Which solvable potential comes closest to an ion with a frozen exponential core?

In the continuum in three dimensions, H = −½∇² + V(r) in atomic units, with V(r) = −3/r − 2(1/r + 1)e^(−2r). With n radial nodes, bound the levels (n = 1, ℓ = 2), (n = 2, ℓ = 1), (n = 3, ℓ = 0) and (n = 0, ℓ = 6) by pointwise comparison with solvable potentials. Errors, in brackets, are relative to the binding energy.

Bounds are rounded outwards (lower ones down, upper ones up). Errors and the gap come from the printed numbers.

Let U be V plus the centrifugal term. If U − W ≥ c everywhere, min–max puts each level above c plus W's level, and U − W ≤ c puts it below. Each c is proved in interval arithmetic, for rounded parameters. Only some of the forms tried are listed. On each side the last is the best, leaving aside any that barely improves on a simpler one. Errors are measured from the middle of the node count's interval.

For n = 1, ℓ = 2, U = −3/r − 2(1/r + 1)e^(−2r) + 3/r², and a validated node count gives −0.29607 < E < −0.29606.
- The Kratzer form, W = ½[s(s − 1)/r² − b/r], has the level ½[−b²/(2n + 2s)²]. With s = 2.66 and b = 5.46: W = 2.2078/r² − 2.73/r and U − W ≥ −0.02303, tightest at r ≈ 5.8. Adding ½[−(5.46/7.32)²] ≈ −0.27818 gives E ≥ −0.3013 (1.8%).
- The oscillator form, W = ½[s(s − 1)/r² + b²r²], has the level ½[b(4n + 2s + 1)]. With s = 3 and b = 0.0545: W = 3/r² + 0.001485125r² and U − W ≤ −0.4485, tightest at r ≈ 10. Adding ½[0.0545·11] ≈ 0.2998 gives E ≤ −0.148 (50%).
- Coulomb, with s = 3 and b = 6.01: W = 3/r² − 3.005/r and U − W ≤ 0.0009, tightest at r ≈ 5.1. Adding ½[−(6.01/8)²] ≈ −0.2822 gives E ≤ −0.281 (5.1%).
- From above, the search found no gain from moving s away from 3 in the Coulomb and oscillator forms.
The gap is 6.9%. This is how far the two best curves lie from U:
r | 1.3 | 4.1 | 6.7 | 9 | 12
probability inside r | 2% | 15% | 49% | 85% | 99%
Kratzer, below | 0.0213 | 0.0036 | 0.0004 | 0.0028 | 0.0060
Coulomb, above | 0.2599 | 0.0004 | 0.0002 | 0.0003 | 0.0005

For n = 2, ℓ = 1, U = −3/r − 2(1/r + 1)e^(−2r) + 1/r², and a validated node count gives −0.3242 < E < −0.3241.
- Kratzer, with s = 1.45 and b = 5.76: W = 0.32625/r² − 2.88/r and U − W ≥ −0.0059, tightest at r ≈ 0.80 and 11. Adding ½[−(5.76/6.9)²] ≈ −0.3484 gives E ≥ −0.355 (9.5%).
- The Eckart form, W = ½[s(s − 1)α²/sinh²(αr) − bα coth(αr)], has the level ½[−b²/(2n + 2s)² − α²(n + s)²] if b > 2α(n + s)². With α = 0.11, s = 1.71 and b = 6.8: W = 0.007345305/sinh²(0.11r) − 0.374 coth(0.11r) and U − W ≥ 0.1592, tightest at r ≈ 0.56 and 6.5. Adding ½[−(6.8/7.42)² − 0.4081²] ≈ −0.50321 gives E ≥ −0.345 (6.4%).
- Oscillator, with s = 2 and b = 0.0323: W = 1/r² + 0.000521645r² and U − W ≤ −0.3164, tightest at r ≈ 14. Adding ½[0.0323·13] ≈ 0.2100 gives E ≤ −0.106 (67%).
- Coulomb, with s = 2 and b = 6.01: W = 1/r² − 3.005/r and U − W ≤ 0.0009, tightest at r ≈ 5.1. Adding ½[−(6.01/8)²] ≈ −0.2822 gives E ≤ −0.281 (13%).

For n = 3, ℓ = 0, U = −3/r − 2(1/r + 1)e^(−2r), and a validated node count gives −0.3408 < E < −0.3407.
- Eckart, with α = 0.19, s = 0.94 and b = 9.21: W = −0.00101802/sinh²(0.19r) − 0.87495 coth(0.19r) and U − W ≥ 0.5747, tightest at r ≈ 6.1. Adding ½[−(9.21/7.88)² − 0.7486²] ≈ −0.9632 gives E ≥ −0.389 (14%).
- Coulomb, with s = 1 and b = 6.01: W = −3.005/r and U − W ≤ 0.0009, tightest at r ≈ 5.1. Adding ½[−(6.01/8)²] ≈ −0.2822 gives E ≤ −0.281 (18%).

For n = 0, ℓ = 6, U = −3/r − 2(1/r + 1)e^(−2r) + 21/r², and a validated node count gives −0.0918367693 < E < −0.0918367692.
- Kratzer, with s = 6.9 and b = 5.84: W = 20.355/r² − 2.92/r and U − W ≥ −0.002481, tightest at r ≈ 16. Adding ½[−(5.84/13.8)²] ≈ −0.089544 gives E ≥ −0.09203 (0.21%).
- Oscillator, with s = 7 and b = 0.0209: W = 21/r² + 0.000218405r² and U − W ≤ −0.23673, tightest at r ≈ 19. Adding ½[0.0209·15] ≈ 0.15675 gives E ≤ −0.0799 (13%).
- Coulomb, with s = 7 and b = 6: W = 21/r² − 3/r and U − W ≤ 0, tightest at r = ∞. Adding ½[−(6/14)²] ≈ −0.0918367347 gives E ≤ −0.091836734 (0.000038%).

By these comparisons, the step from (n = 3, ℓ = 0) up to (n = 2, ℓ = 1) is between −0.07 and 0.11, which leaves their order open.